Moment hierarchy for a compass–Heisenberg-type model on a six-coordinated hexagonal net, K = (1, 1), J = −0.2

Spins 1/2 with Pauli matrices σ = (X, Y, Z) sit on an infinite six-coordinated hexagonal net. Its 3D cell has three sites (A1 to A3), and A3(0,0,−1) is A3 shifted by (0,0,−1) cells. Each cell's nine bonds form two symmetry classes:
class 1, K₁ = 1: x-bonds A1–A3(0,0,−1), A1–A3(0,1,−1); y-bonds A1–A2, A1–A2(1,1,0); z-bonds A2–A3, A2–A3(−1,0,0) (making a connected net)
class 2, K₂ = 1: x-bond A3–A3(0,1,0); y-bond A1–A1(1,1,0); z-bond A2–A2(1,0,0) (making chains)
H = Σ K σᵞᵢσᵞⱼ + J Σ σᵢ·σⱼ counts each bond once, with J = −0.2. Here γ is the bond's own axis. Bound the ground-state energy per site, e.

Bounds and proved ranges are rounded outwards (lower ends down, upper ends up), and a tiny safety margin can shift even round values. Gaps and percentages come from the printed numbers.

Let k₁, k₂ be the means of ⟨σᵞσᵞ⟩ over each class and c₁, c₂ those of ⟨σ·σ⟩ over each class. Then e = 2k₁ + k₂ − 0.4 c₁ − 0.2 c₂. A symmetry that permutes the bonds' axes permutes X, Y and Z with them, by a rotation that includes time reversal if the permutation is odd. One bond is diagonal in Bell states, with levels −0.4, −1.2, 0.8, 0.8. Term by term, e ≥ −3 × 1.2 = −3.6000.

Any state bounds e from above. These repeat a unit along the given cell vectors, perhaps with commuting or disjoint gates on top, so that interval arithmetic can evaluate them on the infinite lattice.
optimized unit | repeated by | e ≤
twelve unentangled spins | (2,0,0) (0,2,0) (0,0,1) | −0.8605
twelve spins with 36 commuting gates exp(−iθSᶻSᶻ), one a bond, in local axes | (2,0,0) (0,2,0) (0,0,1) | −0.9611
one 12-site cluster | (2,0,0) (0,2,0) (0,0,1) | −0.9241
one 12-site cluster joined by three 4-site gates | (2,0,0) (1,0,−1) (0,2,0) | −0.9787

The matrix ⟨P†Q⟩ over any list of operators is positive semidefinite in every state. A ground state averaged over symmetries keeps its energy, so entries can be equated under translations and 6 point operations, and many vanish or coincide by spin symmetries and time reversal. Optimizing over the remaining entries, or moments, is a semidefinite program, whose dual certificate is verified in interval arithmetic. The list is centred on A1, with 1 included, and reach is the sum of an operator's sites' distances from the centre, in bonds. For example, with A1, A3(0,0,−1), A2, A1(1,1,0) as sites 0 to 3, the matrix's real part includes
P \ Q | X₀ | X₁ | X₂ | iZ₀Y₂ | iZ₀Y₃
X₀ | 1 | k₁ | ⟨X₀X₂⟩ | k₁ | k₂
X₁ | k₁ | 1 | ⟨X₁X₂⟩ | 0 | 0
X₂ | ⟨X₀X₂⟩ | ⟨X₁X₂⟩ | 1 | −⟨Z₀Z₂⟩ | 0
iZ₀Y₂ | k₁ | 0 | −⟨Z₀Z₂⟩ | 1 | ⟨Y₂Y₃⟩
iZ₀Y₃ | k₂ | 0 | 0 | ⟨Y₂Y₃⟩ | 1

rung | operators added (how many) | moments | e ≥ | relative gap to −0.9787 | uncertified k₁, k₂, c₁, c₂ | seconds
1 | X, Y, Z to reach 1 (21); H's own bond strings to reach 1 (18) | 27 | −1.3652 | 39% | −0.34, −0.32, 0.60, 0.58 | <0.1
2 | X, Y, Z to reach 3 (285); H's own bond strings to reach 2 (27) | 672 | −1.3646 | 39% | −0.34, −0.32, 0.62, 0.60 | 0.9
3 | other Pauli strings on bonds to reach 2 (54) | 765 | −1.2316 | 26% | −0.33, −0.30, 0.43, 0.53 | 0.9
4 | X, Y, Z to reach 4 (657); other Pauli strings on bonds to reach 4 (300) | 4137 | −1.2122 | 24% | −0.33, −0.29, 0.41, 0.51 | 31

Starting from rung 3's −1.2316, each group of operators is either dropped or extended by one shell, and the extensions' gains were used to choose rung 4:
operators | e ≥ if dropped | next reach (how many) | moments | e ≥ if extended
X, Y, Z | −1.3646 | 4 (657) | 1533 | −1.2175
H's own bond strings | −1.2316 | 3 (99) | 1929 | −1.2316
other Pauli strings on bonds | −1.3646 | 3 (198) | 2331 | −1.2192
Of the extensions that were run, that of X, Y, Z gains most, 0.0141 or 5.6% of that rung's gap.

Rung 4 raises the −3.6000 found by hand to −1.2122, with a separate certificate that isn't printed. So −1.2122 ≤ e ≤ −0.9787, which is 0.1182 to 0.3517 below the unentangled state's −0.8605. Diagonalizing 15 sites with periods (1,2,0) (1,0,1) (1,−1,−1) gives an uncertified −0.9798. Minimizing and maximizing a mean under rung 3 and e ≤ −0.9787 bounds it too.
symmetry-averaged mean | rung 4, uncertified | best trial state | proved range
k₁ | −0.331 | −0.074 | −0.556 to −0.004
k₂ | −0.285 | −0.698 | −0.926 to 0.352
c₁ | 0.407 | 0.402 | not run
c₂ | 0.510 | −0.136 | ≥ −0.873

At other values of J, rung 3 and a state with commuting gates, its repeating unit and angles chosen afresh for each row, give these bounds, beside the rung's uncertified means:
J | e ≥ | e ≤ | relative gap | k₁ | k₂ | c₁ | c₂
−0.8 | −2.2968 | −2.0910 | 9.8% | −0.32 | −0.07 | 0.55 | 0.88
−0.6 | −1.9113 | −1.7215 | 11% | −0.34 | −0.11 | 0.53 | 0.83
−0.4 | −1.5491 | −1.3631 | 14% | −0.34 | −0.18 | 0.50 | 0.73
0 | −1.0001 | −0.9999 | 0.020% | −0.32 | −0.37 | −0.32 | −0.37
0.2 | −1.5260 | −1.2669 | 20% | −0.30 | −0.40 | −0.84 | −0.96
0.6 | −2.5879 | −1.9742 | 31% | −0.30 | −0.38 | −0.86 | −0.96